Critical couplings of the well 1/sinh(r) in two dimensions, from Birman–Schwinger traces

In the continuum in two dimensions, H = −∇² − g v(r) (ħ = 1, mass ½), with v(r) = 1/sinh(r). Bound states with |m| = 1 appear at couplings g₁ < g₂ < …. Bound the first two from the sums Tₙ = Σⱼ gⱼ⁻ⁿ, then repeat for |m| = 2 and for |m| = 3.

Bounds are rounded outwards (lower ones down, upper ones up). Percentages come from the printed numbers.

At zero energy the radial function is r f, with f″ + 3f′/r = −g v f and f(0) = 1. It decays when the Jost function D(g) = f(∞) vanishes. Expanding f = Σ(−g)ⁿfₙ gives f₀ = 1 and fₙ₊₁(r) = ∫₀^r s v(s) [1 − (s/r)²] fₙ(s) ds/2, and these nested integrals were enclosed with piecewise Taylor polynomials in 1.4 s. With D = Σ(−g)ⁿdₙ:

d₁ = ∫ r v dr/2 ≈ 1.233701
d₂ ≈ 0.5631897, d₃ ≈ 0.1358821, d₄ ≈ 0.02035569, d₅ ≈ 0.002080500, d₆ ≈ 0.0001544368

Decimals are shown rounded, and later steps use unrounded values. D is the determinant Π(1 − g/gⱼ) of a positive kernel, so T₁ = d₁, T₂ = d₁T₁ − 2d₂, and so on by Newton's identities:

T₂ ≈ 1.52201705 − 1.12637937 ≈ 0.3956377
T₃ ≈ 0.4880984 − 0.6948074 + 0.4076462 ≈ 0.2009372
T₄ ≈ 0.2478963 − 0.2228191 + 0.1676378 − 0.08142274 ≈ 0.1112923
T₅ ≈ 0.06318536, T₆ ≈ 0.03616352

Positivity means Tₙ^(−1/n) < g₁ < Tₙ₋₁/Tₙ. By Bonferroni's inequalities, the first zero of D cut off at order n is a lower bound for odd n and an upper one for even n. A validated node count gives 1.739657 < g₁ < 1.739658, and brackets give each printed bound's relative error, from the middle of that interval.

n | Tₙ^(−1/n) | Tₙ₋₁/Tₙ | zero at order n
1 | 0.81 (53%) | none | 0.81 (53%)
2 | 1.58 (9.2%) | 3.12 (79%) | none
3 | 1.707 (1.9%) | 1.97 (13%) | 1.40 (20%)
4 | 1.7313 (0.48%) | 1.806 (3.8%) | none
5 | 1.7373 (0.14%) | 1.762 (1.3%) | 1.717 (1.3%)
6 | 1.73895 (0.041%) | 1.7473 (0.44%) | 1.7422 (0.15%)

Four traces also define a 2×2 Ritz problem, (T₁ − gT₂)(T₃ − gT₄) = (T₂ − gT₃)², or g² − 15.81188g + 24.99325 = 0. Its roots G₁ ≈ 1.78135 and G₂ ≈ 14.031 give g₁ ≤ 1.782, 1.6 times closer than T₃/T₄, and g₂ ≤ 14.04. Taking G₂⁻⁴ ≈ 0.0000258 out of T₄ raises that trace's bound from 1.73134 to g₁ ≥ 1.73144, which removes 1.2% of its error. Taking G₁⁻² ≈ 0.31514 out of T₂ gives g₂ ≥ 3.52, which is 26% below the node count's g₂ ≈ 4.7606.

For |m| = 2, the kernel is [1 − (s/r)⁴]/4:
d₁ = ∫ r v dr/4 ≈ 0.6168503
d₂ ≈ 0.1632333, d₃ ≈ 0.02516171, d₄ ≈ 0.002579357
T₂ ≈ 0.38050426 − 0.32646659 ≈ 0.05403767
T₃ ≈ 0.03333315 − 0.1006905 + 0.07548514 ≈ 0.008127790
T₄ ≈ 0.0050136294 − 0.0088207476 + 0.0155210093 − 0.0103174280 ≈ 0.001396463
Then g² − 44.91198g + 222.7037 = 0, so 5.17 ≤ g₁ ≤ 5.68 and, from T₃, 7.21 ≤ g₂ ≤ 39.3.

For |m| = 3, the kernel is [1 − (s/r)⁶]/6:
d₁ = ∫ r v dr/6 ≈ 0.4112335
d₂ ≈ 0.07637382, d₃ ≈ 0.008608093, d₄ ≈ 0.0006670196
T₂ ≈ 0.16911301 − 0.15274765 ≈ 0.01636536
T₃ ≈ 0.006729985 − 0.031407476 + 0.025824279 ≈ 0.001146788
T₄ ≈ 0.00047159781 − 0.00124988511 + 0.00353993642 − 0.00266807855 ≈ 0.00009357057
Then g² − 91.17684g + 942.5526 = 0, so 10.16 ≤ g₁ ≤ 11.9 and, from T₄, 12.3 ≤ g₂ ≤ 79.3.

In these two cases node counts give g₁ ≈ 5.2904 and 10.648, and g₂ ≈ 9.9894 and 17.012, so g₂/g₁ goes from 2.74 to 1.89 and 1.60. Bargmann's 1/T₁ now falls short of g₁ by 69% and 77%, and T₂^(−1/2) by 19% and 27%. These intervals don't order the second |m| = 1 level and the first |m| = 3 level, which the node count puts at g ≈ 4.7606 and 10.648.